Ground-state bootstrap of a soft mode with three components

On the whole of ℝ³, with ħ = 1, H = ½(p_x² + p_y² + p_z²) + V and
  V = 0.5(x² + y² + z²) − 0.5(x² + y² + z²)² + 0.5(x²y² + x²z² + y²z²) + 0.5(x² + y² + z²)³ + 2(xy + yz + xz).
Bound the ground energy E₀ on both sides.

Bounds, including derived ones, are rounded outwards (lower ones down, upper ones up). Widths, growth factors and percentages come from the printed numbers, and keep two significant digits.

Expanded, V = 0.5x⁶ + 1.5x⁴y² + 1.5x⁴z² + 1.5x²y⁴ + 3x²y²z² + 1.5x²z⁴ + 0.5y⁶ + 1.5y⁴z² + 1.5y²z⁴ + 0.5z⁶ − 0.5x⁴ − 0.5x²y² − 0.5x²z² − 0.5y⁴ − 0.5y²z² − 0.5z⁴ + 0.5x² + 2xy + 2xz + 0.5y² + 2yz + 0.5z². The ground state is invariant under (x, y, z) → (−x, −y, −z), (y, z) → (z, y) and (x, y) → (y, x). The partial derivatives of V are
  V_x = 3x⁵ + 6x³y² + 6x³z² + 3xy⁴ + 6xy²z² + 3xz⁴ − 2x³ − xy² − xz² + x + 2y + 2z
  V_y = 3x⁴y + 6x²y³ + 6x²yz² + 3y⁵ + 6y³z² + 3yz⁴ − x²y − 2y³ − yz² + 2x + y + 2z
  V_z = 3x⁴z + 6x²y²z + 6x²z³ + 3y⁴z + 6y²z³ + 3z⁵ − x²z − y²z − 2z³ + 2x + 2y + z
Stationarity, ⟨[H, O]⟩ = 0, gives
  O = xp_x: ⟨p_x²⟩ = 3⟨x⁶⟩ + 6⟨x⁴y²⟩ + 6⟨x⁴z²⟩ + 3⟨x²y⁴⟩ + 6⟨x²y²z²⟩ + 3⟨x²z⁴⟩ − 2⟨x⁴⟩ − ⟨x²y²⟩ − ⟨x²z²⟩ + ⟨x²⟩ + 2⟨xy⟩ + 2⟨xz⟩
So E₀ = ⟨ε⟩, with ε = 2x⁶ + 6x⁴y² + 6x⁴z² + 6x²y⁴ + 12x²y²z² + 6x²z⁴ + 2y⁶ + 6y⁴z² + 6y²z⁴ + 2z⁶ − 1.5x⁴ − 1.5x²y² − 1.5x²z² − 1.5y⁴ − 1.5y²z² − 1.5z⁴ + x² + 4xy + 4xz + y² + 4yz + z².

Every state has ⟨O†O⟩ ≥ 0, and the ground state also has ⟨O†[H, O]⟩ ≥ 0, as O cannot lower its energy.

Give weight 1 to x, y and z and weight 3 to each momentum. Both conditions, for all O up to a total weight, and stationarity, for products of two such O, form a semidefinite program in the moments. Its least and greatest ⟨H⟩ bound E₀, and its duals are checked exactly. The width between the bounds is relative to the zero-point energy, E₀ − min V ≈ 2.47.

constraints | free moments | lower | upper | width | seconds
⟨V⟩ with position moments only | 13 | −0.3931 | none | — | 0.05
weight 3, without ⟨O†[H, O]⟩ ≥ 0 | 13 | 1.95 | none | — | 0.07
weight 3 (23 operators) | 17 | 1.95 | 2.78 | 0.34 | 0.1
weight 4 (47 operators) | 38 | 2.028 | 2.117 | 0.036 | 0.5
weight 5 (86 operators) | 67 | 2.0737 | 2.0797 | 0.0024 | 2
weight 6 (150 operators) | 107 | 2.075477 | 2.07564 | 6.6×10⁻⁵ | 8
weight 7 (249 operators) | 170 | 2.07553289 | 2.07553314 | 1.0×10⁻⁷ | 68

Trial states give E₀ ≤ 2.25 (Hartree product) and E₀ ≤ 2.07553312 (24 oscillator states a variable). The bootstrap's upper bound passes the first at weight 4.

With constraints left out at weight 5, each bound's distance from the opposite end of the best interval, [2.07553289, 2.07553312], grows by the factor in brackets:

restriction | lower | upper
no O above weight 3 mixes variables | 2.026 (×27) | 2.59 (×120)
no O above weight 3 mixes three variables | 2.0727 (×1.5) | 2.086 (×2.5)
⟨O†O⟩ only without momenta | 1.29 (×430) | 2.29 (×51)
⟨O†[H, O]⟩ ≥ 0 only to weight 4, stationarity kept | 2.0737 (×1.0) | 2.104 (×6.8)
⟨O†O⟩ only to weight 4 | 2.041 (×19) | 2.107 (×7.6)

The same constraints bound other means. The further columns are uncertified.

mean of | certified at weight 5 | a loose optimum at weight 3, without ⟨O†[H, O]⟩ ≥ 0 | Hartree product state
x² | [0.2656, 0.2672] | 0.27 | 0.24
xy | [−0.04363, −0.04276] | −0.040 | 0 within 10⁻⁴
x⁴ | [0.1894, 0.1915] | 0.22 | 0.16
p_x² | [1.0540, 1.0572] | 1.00 | 1.06

The covariance of x and y is in [−0.04363, −0.04276], so they are anticorrelated. The variance of x is at least 0.265, so the dipole sum rule makes its polarizability at least 4 × 0.265² ≥ 0.280. A Gaussian with variances 0.23, 0.23 and 0.23 gives E₀ ≤ 2.297, above the best upper bound by 9.0% of the zero-point energy.